Two-dimensional CN¹²⁺ at a bond length of 0.2: a lower bound from the local energy, built term by term

An electron moves in the xz plane around two fixed nuclei on the z axis: A, of charge 7, at z = −0.1, and B, of charge 6, at z = 0.1. Its distances are a from A and b from B. E is the ground-state energy. In atomic units, without the constant Coulomb energy between A and B,
  H = −∇²/2 + V, with V = −7/a − 6/b.
A large variational calculation gives E ≈ −136.0271 (computed), and the continuum starts at 0. The task is to prove a lower bound without a basis set.

Use the elliptic coordinates λ = 5(a + b) and μ = 5(a − b), and let p = λ² − μ², so that λ ≥ 1, −1 ≤ μ ≤ 1 and V = 10μ/p − 130λ/p. The lowest state is unique and has no nodes, so it is a function of λ and μ. With Δ = ∇²,
  |∇λ|² = 100(λ² − 1)/p, |∇μ|² = 100(1 − μ²)/p, ∇λ·∇μ = 0, Δλ = 100λ/p, Δμ = −100μ/p.

The local energy of φ = exp(−S) is
  W = Hφ/φ = V + ΔS/2 − |∇S|²/2.
For any state ψ of this form, integration by parts gives ⟨ψ|H − W|ψ⟩ = ∫|∇ψ − ψ∇φ/φ|²/2 ≥ 0, so E ≥ inf W (Barta's inequality). Here S must be finite inside the region. It may have cusps, but no kink across a line, which would add a delta function to W. W is concave in the coefficients of S, so optimizing them is a convex problem with one constraint for each configuration, and only a few constraints are active. Adding a multiple of f to S changes W at the rate Δf/2 − ∇S·∇f. It can raise the best bound by at most its coefficient times the sum of these rates, weighted by the active constraints' Lagrange multipliers. Limits are for ε → 0⁺. Where W diverges, the constraint is that its leading coefficient is not negative, and the rates are those of that coefficient. The rates use the printed coefficients. Multipliers and optimized values are only computed. The multipliers add up to 1, apart from those where W diverges, and negligible ones are left out. “Proved” means that W ≥ the bound, with its denominators cleared, was verified rigorously for all configurations by Bernstein subdivision. Proved bounds are rounded down, and the gaps and their percentages come from the bounds and E as printed.

Start with S = αλ + βμ, for which
  W = −50α²(λ² − 1)/p − 50β²(1 − μ²)/p + 10(5α − 13)λ/p + 10(1 − 5β)μ/p.
With β = 0.2 and α = 2.6, E ≥ −340 is proved, which leaves a gap of 200 to the computed E.
At the optimum, the active constraints are:
  (1) λ = 1.5, μ = 1 (on the axis, 0.050 from B): W = −50α² + 60α − 40β − 148, multiplier 1
  (2) λ = 1, μ = ε − 1 (at A): εW → 25α + 25β − 70, multiplier 4.8
  (3) λ = 1 + ε, μ = 1 (at B): εW → 25α − 25β − 60, multiplier 3.2
Constraint (1) lies on μ = 1, where
  W = −50α² + 10(1 − 5β)/(λ² − 1) + 10(5α − 13)λ/(λ² − 1).

Each new term comes from a scan of simple ones, with constants sized from the variational wave function. Every candidate in turn is added, with all the coefficients roughly optimized, and one is picked by how much of the gap it closes, with a penalty for a long Δf. The other candidates shown are sampled afterwards, favouring those that gain, but leaving out any that beat it or nearly tie. Pairs of the candidates shown are tried too, though some may be skipped. A pair is kept only if it looks clearly better than those tried that include the term picked and have no tiny coefficient. The search also tries dropping a term that it added earlier, or changing any constant in it. These tries are reported only when they are adopted.

Round 1. About 30 candidates are tried for a term γf, including these:
  f = ln(5 + λ − μ), Δf = 500/((5 + λ − μ)²(λ − μ)).
  f = μ², Δf = 200(1 − 2μ²)/p.
  f = ln(2 + λ − μ), Δf = 200/((2 + λ − μ)²(λ − μ)).
  f = μ²/(2 + μ²), Δf = (200(1 − 2μ²)/(2 + μ²) + 200(6μ⁴ − 5μ²)/(2 + μ²)² + 800(μ⁴ − μ⁶)/(2 + μ²)³)/p.
With all the coefficients optimized again:
  f | rates at (1), (2), (3) | weighted sum | best γ | bound
  ln(5 + λ − μ) | −30.7, 0, 10 | 1.3 | no gain (meaning under about 1% of what is left to gain)
  μ² | −80, −50, −50 | −480 | −0.52 | −152
  ln(2 + λ − μ) | −72, 0, 25 | 8 | no gain
  μ²/(2 + μ²) | −18, −11, −11 | −110 | −2.1 | −159
Keep μ², so that S = αλ + βμ + γμ².
With γ = −0.53, β = 0.27 and α = 1.62, E ≥ −152.5 is proved, which leaves a gap of 16.
At the optimum, the active constraints are:
  (1) λ = 1.167, μ = −0.84 (0.033 from A): multiplier 0.92
  (2) λ = 1.16, μ = 1 (on the axis, 0.016 from B): multiplier 0.08

Round 2. About 30 candidates are tried for a term δf, including these:
  f = μ²/(2 + μ²).
  f = ln(0.3 + λ + μ), Δf = (100(λ − μ)/(0.3 + λ + μ) + 100(μ² − λ²)/(0.3 + λ + μ)²)/p.
  f = μ²/λ, Δf = 100(2/λ − 2μ²/λ³ − 3μ²/λ)/p.
  f = λ², Δf = 200(2λ² − 1)/p. It makes ε²W → −200δ² at λ = 1/ε + 1, μ = 0, so δ = 0.
  f = μ⁶, Δf = 600(5μ⁴ − 6μ⁶)/p.
With all the coefficients optimized again:
  f | rates at (1), (2) | weighted sum | best δ | bound
  μ²/(2 + μ²) | −6.0, −64 | −11 | −0.98 | −142.0
  ln(0.3 + λ + μ) | −110, −65 | −110 | −0.023 | −150.4
  μ²/λ | 46, −190 | 27 | 0.044 | −151.3
  μ⁶ | 310, −870 | 220 | 0.033 | −146.8
Keep μ²/(2 + μ²), so that S = αλ + βμ + γμ² + δμ²/(2 + μ²).
With δ = −0.98, γ = −0.32, β = 0.195 and α = 1.55, E ≥ −142.1 is proved, which leaves a gap of 6.1.
At the optimum, the active constraints are:
  (1) λ = 1.174, μ = −0.92 (0.025 from A): multiplier 0.49
  (2) λ = 1.18, μ = −0.4 (0.078 from A): multiplier 0.45
  (3) λ = 1.18, μ = 1 (on the axis, 0.018 from B): multiplier 0.06

Round 3. About 25 candidates are tried for a term ηf, including these:
  f = λμ², Δf = 100λ(2 − 3μ²)/p.
  f = ln(1 + λ), Δf = (100λ/(1 + λ) − 100(λ² − 1)/(1 + λ)²)/p.
  f = μ³, Δf = 300(2μ − 3μ³)/p.
  f = ln(λ), Δf = 100/(λ²p).
  f = μ²/(0.2 + μ²), Δf = (200(1 − 2μ²)/(0.2 + μ²) + 200(6μ⁴ − 5μ²)/(0.2 + μ²)² + 800(μ⁴ − μ⁶)/(0.2 + μ²)³)/p.
  f = μ/λ, Δf = −200μ/(λ³p).
  f = μ/(0.5 + λ), Δf = (−100μ/(0.5 + λ) − 100λμ/(0.5 + λ)² + 200μ(λ² − 1)/(0.5 + λ)³)/p.
With all the coefficients optimized again:
  f | rates at (1), (2), (3) | weighted sum | best η | bound
  λμ² | −76.1, 116, −305 | −3.4 | no gain
  ln(1 + λ) | −7.5, −4.0, −13 | −6.3 | −0.26 | −140.4
  μ³ | 50, −100, −380 | −43 | −0.071 | −139.5
  ln(λ) | −26, −13, −40 | −21 | −0.074 | −140.6
  μ²/(0.2 + μ²) | −29, −36, −35 | −33 | −0.0064 | −141.8
  μ/λ | 3.1, −40, −44 | −19 | −0.014 | −141.8
  μ/(0.5 + λ) | 17, −25, −53 | −6.1 | −0.026 | −141.9
Keep μ³, so that S = αλ + βμ + γμ² + δμ²/(2 + μ²) + ημ³.
With η = −0.07, δ = −0.53, γ = −0.44, β = 0.38 and α = 1.53, E ≥ −139.7 is proved, which leaves a gap of 3.7.
At the optimum, the active constraints are:
  (1) λ = 1.174, μ = −0.57 (0.060 from A): multiplier 0.61
  (2) λ = 1.18, μ = −1 (on the axis, 0.018 from A): multiplier 0.24
  (3) λ = 1.176, μ = 0.88 (0.030 from B): multiplier 0.15
Constraint (2) lies on μ = −1, where
  W = −50α² + 10(45β − 90γ − 20δ + 135η − 9)/(9(λ² − 1)) + 10(5α − 13)λ/(λ² − 1).

Round 4. About 25 candidates are tried for a term ζf, including these:
  f = μ⁶.
  f = μ²/λ.
  f = ln(5 + λ), Δf = (100λ/(5 + λ) − 100(λ² − 1)/(5 + λ)²)/p.
  f = ln(1 + λ).
  f = ln(λ).
With all the coefficients optimized again:
  f | rates at (1), (2), (3) | weighted sum | best ζ | bound
  μ⁶ | 120, −760, 200 | −79 | −0.0027 | −139.3
  μ²/λ | 100, −150, −2.6 | 25 | 0.015 | −139.3
  ln(5 + λ) | −0.34, −1.7, −0.77 | −0.73 | −0.85 | −138.9
  ln(1 + λ) | −3.4, −12, −6.5 | −5.9 | −0.27 | −137.9
  ln(λ) | −12, −38, −22 | −20 | −0.077 | −138.1
Keep ln(1 + λ), so that S = αλ + βμ + γμ² + δμ²/(2 + μ²) + ημ³ + ζ ln(1 + λ).
With ζ = −0.27, η = −0.07, δ = −0.52, γ = −0.436, β = 0.384 and α = 1.659, E ≥ −138.01 is proved, which leaves a gap of 2.0.
At the optimum, the active constraints are:
  (1) λ = 1, μ = −0.57 (between A and B, 0.043 from A): multiplier 0.33
  (2) λ = 1.458, μ = 0.88 (0.058 from B): multiplier 0.33
  (3) λ = 1.487, μ = −0.57 (0.092 from A): multiplier 0.2
  (4) λ = 1.42, μ = −1 (on the axis, 0.042 from A): multiplier 0.14
  (5) λ = 1, μ = ε − 1 (at A): εW → 25α + 25β − 50γ − 100δ/9 + 25ζ/2 + 75η − 70, multiplier 0.97
Constraint (1) lies on λ = 1, where
  W = 100γ + 300ημ + 5(10α + 5ζ − 26)/(1 − μ²) + 10(1 − 5β)μ/(1 − μ²) − 100γμ²/(1 − μ²) − 150ημ³/(1 − μ²) − 100δμ²/((1 − μ²)(2 + μ²)) + 100δμ⁴/((1 − μ²)(2 + μ²)²) + 100δ/(2 + μ²) − 500δμ²/(2 + μ²)² + 400δμ⁴/(2 + μ²)³ − 50(β + 2γμ + 3ημ² + 2δμ/(2 + μ²) − 2δμ³/(2 + μ²)²)².

Round 5. About 20 candidates are tried for a term κf, including these:
  f = μ/(0.5 + λ).
  f = λμ².
  f = μ²/(0.5 + μ²), Δf = (200(1 − 2μ²)/(0.5 + μ²) + 200(6μ⁴ − 5μ²)/(0.5 + μ²)² + 800(μ⁴ − μ⁶)/(0.5 + μ²)³)/p.
  f = μ²/(0.2 + μ²).
  f = μ⁶.
With all the coefficients optimized again:
  f | rates at (1), (2), (3), (4), (5) | weighted sum | best κ | bound
  μ/(0.5 + λ) | −22, 17, −24, −12, 28 | 19 | no gain
  λμ² | 194, −83.8, 70.7, −225, −25 | −5.2 | no gain
  μ²/(0.5 + μ²) | 8.8, −18, 3.2, −22, −11 | −16 | −0.027 | −137.53
  μ²/(0.2 + μ²) | −57, −15, −20, −14, −6.9 | −36 | −0.011 | −137.57
  μ⁶ | 180, 89, 65, −300, −150 | −86 | −0.0025 | −137.79
Keep μ²/(0.5 + μ²), so that S = αλ + βμ + γμ² + δμ²/(2 + μ²) + ημ³ + ζ ln(1 + λ) + κμ²/(0.5 + μ²).
With κ = −0.027, ζ = −0.27, η = −0.07, δ = −0.465, γ = −0.445, β = 0.381 and α = 1.656, E ≥ −137.6 is proved, which leaves a gap of 1.6.

In all, S = 1.656λ + 0.381μ − 0.445μ² − 0.465μ²/(2 + μ²) − 0.07μ³ − 0.27 ln(1 + λ) − 0.027μ²/(0.5 + μ²)
gives E ≥ −137.6. The gap is 0.77% of the first one, and 1.2% of the binding energy. Optimized, all the terms give −137.53, and leaving out one that was added earlier would give:
  without μ²: −150.5
  without μ²/(2 + μ²): −139.8
  without μ³: −140.4
  without ln(1 + λ): −139.1